Ground-state bootstrap of a soft mode with two components

On the whole of ℝ², with ħ = 1, H = ½(p_x² + p_y²) + V and
  V = 3(x² + y²) − 0.1(x² + y²)² − x²y² + 0.5(x² + y²)³ + (x³ − 3xy²).
Bound the ground energy E₀ on both sides.

Bounds, including derived ones, are rounded outwards (lower ones down, upper ones up). Widths, growth factors and percentages come from the printed numbers, and keep two significant digits.

Expanded, V = 0.5x⁶ + 1.5x⁴y² + 1.5x²y⁴ + 0.5y⁶ − 0.1x⁴ − 1.2x²y² − 0.1y⁴ + x³ − 3xy² + 3x² + 3y². The ground state is invariant under y → −y. The partial derivatives of V are
  V_x = 3x⁵ + 6x³y² + 3xy⁴ − 0.4x³ − 2.4xy² + 3x² − 3y² + 6x
  V_y = 3x⁴y + 6x²y³ + 3y⁵ − 2.4x²y − 0.4y³ − 6xy + 6y
Stationarity, ⟨[H, O]⟩ = 0, gives
  O = xp_x: ⟨p_x²⟩ = 3⟨x⁶⟩ + 6⟨x⁴y²⟩ + 3⟨x²y⁴⟩ − 0.4⟨x⁴⟩ − 2.4⟨x²y²⟩ + 3⟨x³⟩ − 3⟨xy²⟩ + 6⟨x²⟩
  O = yp_y: ⟨p_y²⟩ = 3⟨x⁴y²⟩ + 6⟨x²y⁴⟩ + 3⟨y⁶⟩ − 2.4⟨x²y²⟩ − 0.4⟨y⁴⟩ − 6⟨xy²⟩ + 6⟨y²⟩
  O = p_x: 3⟨x⁵⟩ + 6⟨x³y²⟩ + 3⟨xy⁴⟩ − 0.4⟨x³⟩ − 2.4⟨xy²⟩ + 3⟨x²⟩ − 3⟨y²⟩ + 6⟨x⟩ = 0
So E₀ = ⟨ε⟩, with ε = 2x⁶ + 6x⁴y² + 6x²y⁴ + 2y⁶ − 0.3x⁴ − 3.6x²y² − 0.3y⁴ + 2.5x³ − 7.5xy² + 6x² + 6y².

Every state has ⟨O†O⟩ ≥ 0, and the ground state also has ⟨O†[H, O]⟩ ≥ 0, as O cannot lower its energy. For O = ∂_x + W, with a polynomial W, these are ⟨P⟩ ≥ 0 and ⟨N⟩ ≥ 0, where
  P = xV_x + W² − W_x, N = ½V_xx − 2WV_x + 0.5|∇W|², and likewise in the other variables.

From below:
  O = ∂_x + 2.5x + 0.4x² − 0.4y² + 0.2x³: P₁ = 3.04x⁶ + 6x⁴y² + 3x²y⁴ + 0.16x⁵ − 0.16x³y² + 0.76x⁴ − 2.72x²y² + 0.16y⁴ + 5x³ − 5xy² + 11.65x² − 0.8x − 2.5
  O = ∂_y + 2.5y − 0.8xy + 0.2y³: P₂ = 3x⁴y² + 6x²y⁴ + 3.04y⁶ − 0.32xy⁴ − 1.76x²y² + 0.6y⁴ − 10xy² + 11.65y² + 0.8x − 2.5
  ε − 0.495P₁ − 0.494P₂ + 0.002V_x = 0.4952x⁶ + 1.548x⁴y² + 1.551x²y⁴ + 0.49824y⁶ − 0.0732x⁵ + 0.0912x³y² + 0.16408xy⁴ − 0.6762x⁴ − 1.38416x²y² − 0.6756y⁴ + 0.0242x³ − 0.0898xy² + 0.23925x² + 0.2389y² + 0.0128x + 2.4725
This equals 2.47 + Σ vᵀGv, where the positive pivots of G's Gaussian elimination show that it is a sum of squares:
  v = (xy², x³, x², x, 1), G = [0.413, 0.415, −0.026, −0.30108, −0.0018; 0.415, 0.4952, −0.0366, −0.343, −0.0096; −0.026, −0.0366, 0.0098, 0.0217, −0.00156; −0.30108, −0.343, 0.0217, 0.24237, 0.0064; −0.0018, −0.0096, −0.00156, 0.0064, 0.0025], pivots ≈ 0.41, 0.078, 0.0068, 8.8×10⁻⁴, 6.2×10⁻⁴
  v = (y³, x²y, xy, y), G = [0.49824, 0.569, 0.08204, −0.3378; 0.569, 0.718, 0.0716, −0.408; 0.08204, 0.0716, 0.034, −0.0431; −0.3378, −0.408, −0.0431, 0.2389], pivots ≈ 0.50, 0.068, 0.013, 5.1×10⁻⁴
Hence E₀ ≥ 2.47.

From above:
  O = ∂_x + 3.2x + 0.1y² − 0.1xy²: N₃ = 0.6x⁶y² + 1.2x⁴y⁴ + 0.6x²y⁶ − 0.6x⁵y² − 1.2x³y⁴ − 0.6xy⁶ − 19.2x⁶ − 38.48x⁴y² − 19.68x²y⁴ + 0.68x³y² − 0.12xy⁴ + 10.06x⁴ + 24.98x²y² + 2.105y⁴ − 19.2x³ + 17.96xy² − 39x² − 1.5y² + 3x + 8.12
  O = ∂_y + 3.1y − 0.1xy + 0.1x²y: N₄ = −0.6x⁶y² − 1.2x⁴y⁴ − 0.6x²y⁶ + 0.6x⁵y² + 1.2x³y⁴ + 0.6xy⁶ − 18.12x⁴y² − 37.12x²y⁴ − 18.6y⁶ + 0.72x³y² − 0.08xy⁴ + 1.505x⁴ + 21.5x²y² + 9.98y⁴ − 0.01x³ + 38.38xy² − 0.885x² − 37.795y² − 3.31x + 7.805
  −ε − 0.2N₃ − 0.2N₄ = 1.84x⁶ + 5.32x⁴y² + 5.36x²y⁴ + 1.72y⁶ − 0.28x³y² + 0.04xy⁴ − 2.013x⁴ − 5.696x²y² − 2.117y⁴ + 1.342x³ − 3.768xy² + 1.977x² + 1.859y² + 0.062x − 3.185
This equals −3.2 + Σ vᵀGv:
  v = (xy², x³, x², x, 1), G = [5.8, 1.46, −1.64, −3.098, −0.084; 1.46, 1.84, 0, −1.4, −0.012; −1.64, 0, 0.787, 0.683, 0.01; −3.098, −1.4, 0.683, 1.957, 0.031; −0.084, −0.012, 0.01, 0.031, 0.015], pivots ≈ 5.8, 1.5, 0.21, 0.039, 0.0091
  v = (y³, x²y, xy, y), G = [1.72, −0.22, 0.02, −1.0585; −0.22, 2.4, 1.5, −1.2; 0.02, 1.5, 2.9, −1.8; −1.0585, −1.2, −1.8, 1.859], pivots ≈ 1.7, 2.4, 1.9, 4.6×10⁻⁴
Hence E₀ ≤ 3.2.

Give weight 1 to x and y and weight 3 to each momentum. Both conditions, for all O up to a total weight, and stationarity, for products of two such O, form a semidefinite program in the moments. Its least and greatest ⟨H⟩ bound E₀, and its duals are checked exactly. The width between the bounds is relative to the zero-point energy, E₀ − min V ≈ 2.53.

constraints | free moments | lower | upper | width | seconds
⟨V⟩ with position moments only | 15 | −0.0001 | none | — | 0.02
weight 3, without ⟨O†[H, O]⟩ ≥ 0 | 14 | 2.478 | none | — | 0.03
weight 3 (12 operators) | 19 | 2.478 | 2.87 | 0.15 | 0.06
weight 4 (21 operators) | 34 | 2.5174 | 2.549 | 0.012 | 0.1
weight 5 (33 operators) | 52 | 2.52653 | 2.5279 | 5.4×10⁻⁴ | 0.3
weight 6 (51 operators) | 70 | 2.5267344 | 2.526772 | 1.5×10⁻⁵ | 1
weight 7 (75 operators) | 97 | 2.52674208 | 2.52674218 | 4.0×10⁻⁸ | 3

Trial states give E₀ ≤ 2.540 (Hartree product) and E₀ ≤ 2.52674210 (44 oscillator states a variable). The bootstrap's upper bound passes the first at weight 5.

With constraints left out at weight 5, each bound's distance from the opposite end of the best interval, [2.52674208, 2.52674210], grows by the factor in brackets:

restriction | lower | upper
no O above weight 3 mixes variables | 2.513 (×65) | 2.571 (×38)
⟨O†O⟩ only without momenta | 2.01 (×2400) | 2.69 (×140)
⟨O†[H, O]⟩ ≥ 0 only to weight 4, stationarity kept | 2.52615 (×2.8) | 2.5346 (×6.8)
⟨O†O⟩ only to weight 4 | 2.5191 (×36) | 2.546 (×17)
no O of weight 5 acts on x | 2.5224 (×20) | 2.540 (×11)

The same constraints bound other means. The further columns are uncertified.

mean of | certified at weight 5 | a loose optimum at weight 3, without ⟨O†[H, O]⟩ ≥ 0 | Hartree product state
x | [0.00148, 0.00201] | 0.0025 | 0.0043
x² | [0.18585, 0.18625] | 0.19 | 0.18
y² | [0.18612, 0.18654] | 0.19 | 0.18
x²y² | [0.03369, 0.03392] | 0.038 | 0.034
x⁴ | [0.09903, 0.09955] | 0.11 | 0.097
p_x² | [1.3633, 1.3647] | 1.31 | 1.37

The variance of x is at least 0.185, so the dipole sum rule makes its polarizability at least 4 × 0.185² ≥ 0.136. A Gaussian with variances 0.18 and 0.18 gives E₀ ≤ 2.5506, above the best upper bound by 0.94% of the zero-point energy. The harmonic approximation min V + ½Σω, with min V ≈ 0 and ω ≈ 2.449, 2.449, gives 2.449, which is provably too low.